Certifying the spin gap of a C₁₂H₁₂ non-Kekulé diradical with one square in the Pariser–Parr–Pople model

The molecule is C₁₂H₁₂, with the SMILES [CH2]C(=C)C1=C(C(=C)C=C)C([CH2])=C1. Its 12 carbons, numbered in that order, have one π orbital each, and the 12 bonds are 1–2–3, 4–5–6–7, 8–9, 10–11, 2–4, 4–12, 5–10, 6–8 and 10–12. The Hamiltonian is H = −t Σ hᵢⱼ + U Σ nᵢ↑nᵢ↓ + Σ Vᵢⱼ(nᵢ − 1)(nⱼ − 1), where hᵢⱼ = Σσ (c†ᵢσ cⱼσ + h.c.) hops along a bond. Here t = 2.4 eV and U = 11.26 eV. The geometry is idealized as flat, with bonds of 1.4 Å, regular rings, radial bonds from the rings and 120° angles in the chains; 1–2–4–5, 4–5–6–8 and 5–6–8–9 are trans. The last sum has each pair of atoms once. At r Å apart, Vᵢⱼ is Ohno's form U/√(1 + (Ur/14.4)²) rounded to 0.01 eV, which at the shortest distances gives 7.59 eV at 1.40 Å, 6.11 eV at 1.98 Å and 5.25 eV at 2.425 Å.

For 12 π electrons in this finite lattice model, E(S) is the lowest energy with total spin S. Which spin lies lowest, and by how much?

Bounds are rounded outwards (lower ones down, upper ones up). Gaps and ratios come from the rounded numbers.

The Hückel levels are ±5.871, ±4.157, ±3.559, ±1.749, ±1.284 and 0 (twice) eV, so 12 free electrons leave an open shell, with two in the two orbitals at 0 eV. That level is spanned by |1⟩ − |3⟩ and |5⟩ − |7⟩ − |12⟩, which share no atom. Atoms 1, 3, 4, 6, 9 and 10 form one sublattice, against six in the other, so Ovchinnikov's rule suggests S = 0. The table has the first four of the seven possible spins.

S | multiplets | free electrons | E(S) ≤ (Lanczos vector)
0 | 226,512 | −33.24 | −23.662
1 | 382,239 | −33.24 | −23.584
2 | 196,625 | −30.67 | −21.826
3 | 44,044 | −27.17 | −19.395

The trial states suggest Δ = E(1) − E(0) ≈ 0.078 eV, but a positive lower bound on Δ needs a lower bound on E(1) above −23.662 eV. We minimize ⟨H⟩ over moments for which ⟨A†B⟩ is a positive semidefinite matrix, and verify the dual solution in interval arithmetic. The sector enters as ⟨A†Z⟩ = 0 for Z = Σnᵢ − 12 and the total Sᶻ − S and S⁺, which annihilate a multiplet's top state. Moments are averaged over particle–hole conjugation. Rung 0 draws A and B from 1, cᵢσ, nᵢ, nᵢ↑nᵢ↓, cᵢ↑cᵢ↓ and the spins Sᵢ, and each later rung adds a family, all together with adjoints, spin-rotated images and i ↔ j.

rung | added | moments | seconds | E(0) ≥ | E(1) ≥ | Δ ≥ | Δ ≤
0 | – | 312 and 552 | 0.4 | −33.240 | −33.240 | −9.578 | 9.656
1 | nᵢ↓cᵢ↑ on the 12 atoms | 408 and 750 | 0.8 | −28.338 | −27.963 | −4.301 | 4.754
2 | c†ᵢσ cⱼσ′ and cᵢσ cⱼσ′ on the 12 bonds | 867 and 1850 | 5.5 | −25.615 | −25.169 | −1.507 | 2.031
3 | Sᶻᵢcⱼ↑ + S⁻ᵢcⱼ↓ on the 12 bonds | 1205 and 2526 | 9.3 | −24.777 | −24.589 | −0.927 | 1.193
4 | nᵢcⱼ↑ on the 12 bonds | 1739 and 3609 | 27 | −24.456 | −24.273 | −0.611 | 0.872

No rung proves Δ > 0: the last leaves 0.689 eV between the bounds on E(1), which is 8.8 times the expected gap. The differences of each rung's two lower bounds, 0.375, 0.446, 0.188 and 0.183 eV from rung 1 on, are only estimates. At rung 2, a rotation-invariant mixture with only ⟨S²⟩ ≥ 2 has 867 moments and gives E(1) ≥ −25.591 eV, a loss of 0.422 eV. Keeping Sᶻ = 1 but dropping the condition on S⁺ gives −25.201 eV, a loss of 0.032 eV.

Some uncertified moments at rung 4, beside the trial states', are:

moment | S = 0, optimum | S = 0, trial | S = 1, optimum | S = 1, trial
⟨Sᶻ₁⟩ | 0.000 | 0.000 | 0.274 | 0.281
⟨Sᶻ₂⟩ | 0.000 | 0.000 | −0.051 | −0.059
⟨Sᶻ₃⟩ | 0.000 | 0.000 | 0.270 | 0.278
⟨Sᶻ₄⟩ | 0.000 | 0.000 | −0.0002 | −0.034
⟨Sᶻ₅⟩ | 0.000 | 0.000 | 0.156 | 0.212
⟨Sᶻ₆⟩ | 0.000 | 0.000 | −0.032 | −0.055
⟨Sᶻ₇⟩ | 0.000 | 0.000 | 0.187 | 0.191
⟨Sᶻ₈⟩ | 0.000 | 0.000 | 0.010 | 0.018
⟨h₁₂⟩ | 1.195 | 1.224 | 1.199 | 1.236
⟨h₂₃⟩ | 1.200 | 1.230 | 1.207 | 1.243
⟨h₂₄⟩ | 0.826 | 0.703 | 0.786 | 0.650
⟨h₄₅⟩ | 0.910 | 0.923 | 0.914 | 0.913
⟨h₄,₁₂⟩ | 1.145 | 1.204 | 1.144 | 1.240
⟨h₅₆⟩ | 1.011 | 0.929 | 1.010 | 0.939
⟨h₅,₁₀⟩ | 0.697 | 0.609 | 0.677 | 0.610
⟨h₆₇⟩ | 1.358 | 1.441 | 1.348 | 1.429
electrons per orbital at −1.749 | 1.904 | 1.889 | 1.894 | 1.889
electrons per orbital at −1.284 | 1.827 | 1.819 | 1.798 | 1.832
electrons per orbital at 0.000 | 1.000 | 1.000 | 1.000 | 1.000
electrons per orbital at 1.284 | 0.173 | 0.181 | 0.202 | 0.168

For the plain Hubbard model on the same graph, in units of t, the first rungs give these lower bounds on Δ.

model | E(0) ≤ | E(1) ≤ | difference | rung 1 | rung 2 | rung 3
Hubbard, U = 1t | −11.319 | −11.308 | 0.011 | −0.166 | −0.161 | −0.057
Hubbard, U = 2t | −9.286 | −9.257 | 0.029 | −0.479 | −0.442 | −0.146
Hubbard, U = 4t | −6.468 | −6.419 | 0.049 | −0.913 | −0.812 | −0.266